Stretching zero-point energy of chloroethane

Consider the 7 bonds of chloroethane (SMILES CCCl), leaving out all other motion: 1 is C–Cl (1.813 Å, a = 1.66 Å⁻¹); 2 is C–C (1.517 Å, a = 1.75 Å⁻¹); 3 and 4 are C–H (1.099 Å, a = 1.96 Å⁻¹); 5 and 6 are C–H (1.101 Å, a = 1.93 Å⁻¹); 7 is C–H (1.103 Å, a = 1.93 Å⁻¹). With Δrᵢ a bond's extension and aᵢ its Morse parameter, let xᵢ = aᵢΔrᵢ ∈ ℝ, pᵢ = −i∂/∂xᵢ and yᵢ = 1 − exp(−xᵢ). Wilson's kinetic matrix and B3LYP/def2-SVP force constants, rounded and without couplings under 0.4%, give symmetric matrices g and f. In cm⁻¹, H = p·gp + y·fy, with

p·gp = 5.2p₁² + 8.6p₂² + 69.7(p₃² + p₄²) + 67.5(p₅² + p₆² + p₇²) − 3p₁p₂ − 2.6(p₁p₃ + p₁p₄) − 3.6(p₂p₃ + p₂p₄) − 3.4(p₂p₅ + p₂p₆ + p₃p₄) − 3.2p₂p₇ − 3.3(p₅p₆ + p₅p₇ + p₆p₇),
y·fy = 28300y₁² + 38100y₂² + 35000(y₃² + y₄²) + 36000(y₅² + y₆²) + 35400y₇² + 4400y₁y₂ + 1100(y₁y₃ + y₁y₄ + y₂y₃ + y₂y₄) + 980(y₂y₅ + y₂y₆) + 1000y₂y₇ + 410y₃y₄ + 300y₅y₆.

Bound its lowest eigenvalue E. All claims are about this model, not about experiment.

Bounds, including any figure marked "at least", are rounded outwards (lower ones down, upper ones up); within lower bounds, ε and d·η/2 are rounded up, and the bonds' energies down. The percentages below come from the printed numbers.

Uncoupled, each bond would be a Morse oscillator with energy √(gᵢᵢfᵢᵢ) − gᵢᵢ/4, in all 382.314 + 570.266 + 2·1544.465 + 2·1541.971 + 1528.926 = 8654.378. Since |2gᵢⱼpᵢpⱼ| ≤ ε(gᵢᵢpᵢ² + gⱼⱼpⱼ²) for ε = |gᵢⱼ|/√(gᵢᵢgⱼⱼ), and likewise for f, paying for the cross terms leaves the shares (0.637, 0.418, 0.832, 0.832, 0.879, 0.879, 0.883) of the gᵢᵢ and (0.897, 0.859, 0.96, 0.96, 0.981, 0.981, 0.986) of the fᵢᵢ. So E ≥ 289.14 + 342.1 + 2·1381.38 + 2·1432.71 + 1427.45 = 7686.87, and with one quantum in bond 1 the next level is at least 8260.2.

Completing a square with any vector field F(x) gives p·gp ≥ div F − F·g⁻¹F. Take F = N(y − η) for a matrix N with diagonal d, so that div F = Σdᵢ(1 − yᵢ), and put η = f⁻¹d/2. What remains is a quadratic form, and

E ≥ tr N − d·η/2 whenever f − Nᵀg⁻¹N ⪰ 0.

For N = diag(285.6, 386.4, 1477.8, 1477.8, 1482.9, 1482.9, 1469.7) that matrix has the pivots 11500, 18800, 2770, 2030, 2730, 2100, 2.87, and E ≥ 8063.1 − 77.65. The choice N = √(gf) makes the matrix vanish. Its trace is half the sum of the harmonic frequencies 735.7, 1135.4, 3034.2, 3093.6, 3142.4, 3149.0, 3152.4, which before their rounding is at least 8721.312. It has d = (375.40, 562.45, 1561.00, 1561.00, 1558.15, 1558.15, 1545.18) and η = (0.00534, 0.00560, 0.0220, 0.0220, 0.0215, 0.0215, 0.0217), whose unrounded values give d·η/2 ≤ 87.181.

From above, take the product of exp(−bᵢ(1 − mᵢ)xᵢ + bᵢyᵢ), with b = (73.77, 66.56, 22.41, 22.41, 23.09, 23.09, 22.9) and means ⟨y⟩ = m = (0.00548, 0.00572, 0.022, 0.022, 0.0215, 0.0215, 0.0218). Its energy is 4284.03 (kinetic) + 4284.45 (variances) + 87.46 (m·fm). Ritz's method multiplies it by polynomials in y. Each distance below is to the best opposite bound, 8634.131 or 8634.208, relative to the anharmonic correction 87.181.

method | bound | distance | time
N diagonal | ≥ 7985.45 | 744% | 30 ms
N on bonds that meet (31 entries) | ≥ 8632.4 | 2.1% | 50 ms
N full (49 entries) | ≥ 8634.131 | 0.088% | 10 ms
degree 0 (1 function) | ≤ 8656.0 | 25% | 40 ms
degree 2 (36 functions) | ≤ 8634.82 | 0.79% | 40 ms
degree 4 (330 functions) | ≤ 8634.224 | 0.11% | 60 ms
degree 6 (1716 functions) | ≤ 8634.208 | 0.088% | 100 ms

Temple's inequality cannot start, since 8260.2 is 374 below the trial energy. So 8634.131 ≤ E ≤ 8634.208 for chloroethane, and the uncoupled value is too high by at least 20.

Forcing some entries of N to zero, and maximizing its trace again, shows what the 5 kinds of pair with the largest |NᵢⱼNⱼᵢ| are worth; the loss is the fall in the lower bound. Couplings are relative to the geometric mean of the diagonal, and the correlation of the y's is the Ritz state's.

pairs | bonds | in g | in f | correlation | loss
(1,2) | C–Cl, C–C | −0.224 | 0.067 | −0.147 | 78
(2,3) (2,4) | C–C, C–H | −0.074 | 0.015 | −0.039 | 76
(2,5) (2,6) | C–C, C–H | −0.071 | 0.013 | −0.038 | 70
(5,7) (6,7) | C–H, C–H | −0.024 | 0 | −0.012 | 53
(2,7) | C–C, C–H | −0.066 | 0.014 | −0.036 | 42

For other masses, recalculate the full N, and the Ritz value at degree 6 with b and m adapted to the new g. A deuteron on bond 3 makes g₃₃ = 37.6 and 8225.254 ≤ E ≤ 8225.337. A deuteron on bond 5 makes g₅₅ = 36.37 and 8226.051 ≤ E ≤ 8226.131. A deuteron on bond 7 makes g₇₇ = 36.37 and 8229.664 ≤ E ≤ 8229.744. In this model deuterium therefore prefers bond 3 (C–H), by at least 0.71 cm⁻¹.

Gaps and ratios use the printed bounds unless stated. Intermediate decimals and uncertified values are each rounded from full precision. The final lower bound is that of the full N, kept to eight decimals.